A particle in a heptomino

· A · ·
· B C ·
D E F G

A to G are unit squares. Bound the lowest eigenvalue λ of the continuum −∇² in the lettered region, with ψ = 0 on its walls. Which shared edges matter most to the lower bound?

Bounds are rounded outwards (lower ones down, upper ones up). Gaps, losses and percentages come from the printed bounds.

Enlarging the region lowers λ, so the enclosing 4×3 box gives λ ≥ π²(1/16 + 1/9) ≥ 1.713. Rounding it into a disc of the same area 7 also lowers it (Faber–Krahn), so λ ≥ 2.4048²π/7 ≥ 2.595. Along a wall-to-wall chord of length ℓ, the kinetic energy is at least π²/ℓ² per unit probability. Summed over the axis-parallel chords through a point, 1/ℓ² is 1/16 + 1/9 = 25/144 in E; 1/16 + 1/4 = 5/16 in F; 1/9 + 1/4 = 13/36 in B; 1/4 + 1/4 = 1/2 in C; 1/16 + 1 = 17/16 in D and G; 1/9 + 1 = 10/9 in A. So λ ≥ 25π²/144 ≥ 1.713.

The inscribed 2×2 rectangle BCEF gives λ ≤ π²/2 ≤ 4.935. A better trial state mixes the normalized ground states of three rectangles, each extended by zero: u₁ on BCEF (2×2, level 4.935), u₂ on DEFG (4×1, level 10.49) and u₃ on ABE (1×3, level 10.97). Where they overlap, (∫uᵢuⱼ, ∫∇uᵢ·∇uⱼ) is (0.509, 1.58) for u₁u₂; (0.486, 1.74) for u₁u₃; (0.207, 0.356) for u₂u₃. These are rounded to the safe side, and ψ = 10u₁ + 2u₂ + u₃ has ∫ψ² ≥ 135.908 and ∫|∇ψ|² ≤ 645.854, so λ ≤ 4.753.

Hersch's method gives each shared edge its own number p, and adds p∫ψ² over that edge to the energy on one side and −p∫ψ² on the other, which changes nothing in total. Each square then separates into intervals with these Robin coefficients at their ends (∞ at walls), and λ is at least the lowest square's level. The table gives each interval's two coefficients and its ground state, with rounded constants and coordinates measured within the square, and adds up the exact levels, each rounded down.

square | x ends: ground state | y ends: ground state | level ≥
A | (∞, ∞): sin(πx) | (−2.4, ∞): sinh(2.36(1−y)) | 9.86 − 5.56 = 4.30
B | (∞, 0.3): sin(1.74x) | (−0.2, 2.4): sin(0.982(1−y) + 0.39) | 3.03 + 0.96 = 3.99
C | (−0.3, ∞): sin(1.35(1−x)) | (−0.1, ∞): sin(1.50(1−y)) | 1.82 + 2.26 = 4.08
D | (∞, −2.4): sinh(2.36x) | (∞, ∞): sin(πy) | −5.56 + 9.86 = 4.30
E | (2.4, −0.1): sin(1.06x + 0.42) | (∞, 0.2): sin(1.69y) | 1.12 + 2.85 = 3.97
F | (0.1, 2.4): sin(1.19(1−x) + 0.46) | (∞, 0.1): sin(1.63y) | 1.42 + 2.66 = 4.08
G | (−2.4, ∞): sinh(2.36(1−x)) | (∞, ∞): sin(πy) | −5.56 + 9.86 = 4.30

Hence λ ≥ 3.97, set by E. Subdividing tightens this. Each row below uses the optimal p on its grid for the lower bound, and Rayleigh–Ritz with piecewise biquadratic functions for the upper one. Graded parts grow as 1:3:5:… from both ends.

parts per side | numbers p | functions | lower | upper | gap/upper | time
1 | 7 | 15 | 4.04 | 4.43 | 8.8% | 6 ms
2 equal | 42 | 85 | 4.15 | 4.36 | 4.8% | 10 ms
4 equal | 196 | 393 | 4.235 | 4.332 | 2.2% | 30 ms
8 equal | 840 | 1681 | 4.281 | 4.325 | 1.0% | 80 ms
8 graded | 840 | 1681 | 4.300 | 4.322 | 0.51% | 80 ms
16 graded | 3472 | 6945 | 4.3144 | 4.3204 | 0.14% | 0.4 s

The certificate's 3.97 closes 80% of the gap between Faber–Krahn's 2.595 and the upper bound 4.3204.

The undivided squares give 4.047 with optimal p. Here one edge at a time is held at p = 0, a plain Neumann cut, and the others are re-optimized.

edge | size of its best p | λ ≥ | loss
A–B | 2.45 | 3.643 | 0.404
F–G | 2.45 | 3.654 | 0.393
D–E | 2.45 | 3.663 | 0.384
B–C | 0.29 | 3.968 | 0.079
B–E | 0.16 | 4.025 | 0.022
C–F | 0.14 | 4.031 | 0.016
E–F | 0.02 | 4.047 | <0.001